A sum of squares for a multi-spin Ising model in a transverse field on an infinite chain of corner-sharing squares

Each site has a spin ½ with Pauli matrices X, Y, Z, and a string is a product of these. H is the sum of h over all shifts of the site numbers by multiples of 3. Enclose the ground-state energy per cell, e₀, for
  (a) h = 2Z₁Z₂Z₃Z₄ − 2X₁ − X₂ − X₃
  (b) h = 4Z₁Z₂Z₃Z₄ − X₁ − 5X₂ − 5X₃

Bounds are rounded outwards (lower ones down, upper ones up). Percentages come from the rounded numbers as printed.

(a) Giving each term its own lowest eigenvalue, e₀ ≥ −6. The aim is to write the energy as a constant plus squares A†A, whose means cannot be negative. H is unchanged by shifts. Average the ground state over them, and write ≃ between operators that then have equal means. In A†A, two strings with real coefficients leave a cross term only if they commute, and a relative factor i reverses that. Take
  A₁ = 4 + 9Z₁Z₂Z₃Z₄ − 4iY₁Z₂Z₃Z₄ − 2iZ₁Y₂Z₃Z₄ − 2iZ₁Z₂Y₃Z₄
    A₁†A₁ = 121 + 72Z₁Z₂Z₃Z₄ − 72X₁ − 36X₂ − 36X₃ + 16X₁X₂ + 16X₁X₃ + 8X₂X₃
Let W = A₁†A₁, and compare it with the energy term by term:
operator | coefficient in W | in 36h
Z₁Z₂Z₃Z₄ | 72 | 72
X₁ | −72 | −72
X₂ | −36 | −36
X₃ | −36 | −36
X₁X₂ | 16 | 0
X₁X₃ | 16 | 0
X₂X₃ | 8 | 0
1 | 121 | 0
So 36h ≃ W − 121 − 16X₁X₂ − 16X₁X₃ − 8X₂X₃. As ⟨W⟩ ≥ 0 and no string's mean exceeds 1 in size, e₀ ≥ (−121 − 16 − 16 − 8)/36 = −161/36 ≥ −4.4723.

For an upper bound, start from the state with X₁ = X₂ = X₃ = 1, repeated every three sites. With c = cos θ and s = sin θ, U = exp(iθG/2) has U†PU = cP + i·sPG if P anticommutes with G. Apply U, with all its repeats, for
  G = Z₁Y₂Z₃Z₄, c₁ = 24/25, s₁ = −7/25
Only products of the fixed strings have nonzero means in the starting state, so ⟨Z₁Z₂Z₃Z₄⟩ = s₁ = −7/25, ⟨X₁⟩ = c₁² = 576/625, ⟨X₂⟩ = ⟨X₃⟩ = c₁ = 24/25. This gives ⟨h⟩ = 2·(−7/25) − 2·(576/625) − 24/25 − 24/25 = −4.3232.

Hence −4.4723 ≤ e₀ ≤ −4.3232, a gap of 3.4% of the trial energy's depth below the spectrum's mean (at 0). A ring of 12 sites gives −4.333 (uncertified).

(b) Term by term, e₀ ≥ −15. Average as before. Take
  A₁ = 12 + 4Z₁Z₂Z₃Z₄ − 5X₂ − 5X₃ − X₄
    A₁² = 211 + 96Z₁Z₂Z₃Z₄ − 120X₂ − 120X₃ − 24X₄ + 50X₂X₃ + 10X₂X₄ + 10X₃X₄ ≃ 211 + 96Z₁Z₂Z₃Z₄ − 120X₂ − 120X₃ − 24X₁ + 50X₂X₃ + 10X₂X₄ + 10X₃X₄
Let W = A₁²:
operator | in W | in 24h
Z₁Z₂Z₃Z₄ | 96 | 96
X₁ | −24 | −24
X₂ | −120 | −120
X₃ | −120 | −120
X₂X₃ | 50 | 0
X₂X₄ | 10 | 0
X₃X₄ | 10 | 0
1 | 211 | 0
So 24h ≃ W − 211 − 50X₂X₃ − 10X₂X₄ − 10X₃X₄. Thus e₀ ≥ (−211 − 50 − 10 − 10)/24 = −281/24 ≥ −11.7084.

For an upper bound, start from the state with X₁ = X₂ = X₃ = 1, repeated every three sites. Apply U, with all its repeats, for
  G = Z₁Y₂Z₃Z₄, c₁ = 24/25, s₁ = −7/25
Then ⟨Z₁Z₂Z₃Z₄⟩ = s₁ = −7/25, ⟨X₁⟩ = c₁² = 576/625, ⟨X₂⟩ = ⟨X₃⟩ = c₁ = 24/25. This gives ⟨h⟩ = 4·(−7/25) − 576/625 − 5·(24/25) − 5·(24/25) = −11.6416.

Hence −11.7084 ≤ e₀ ≤ −11.6416, a gap of 0.57% of the trial energy's depth below the spectrum's mean (at 0). A ring of 12 sites gives −11.652.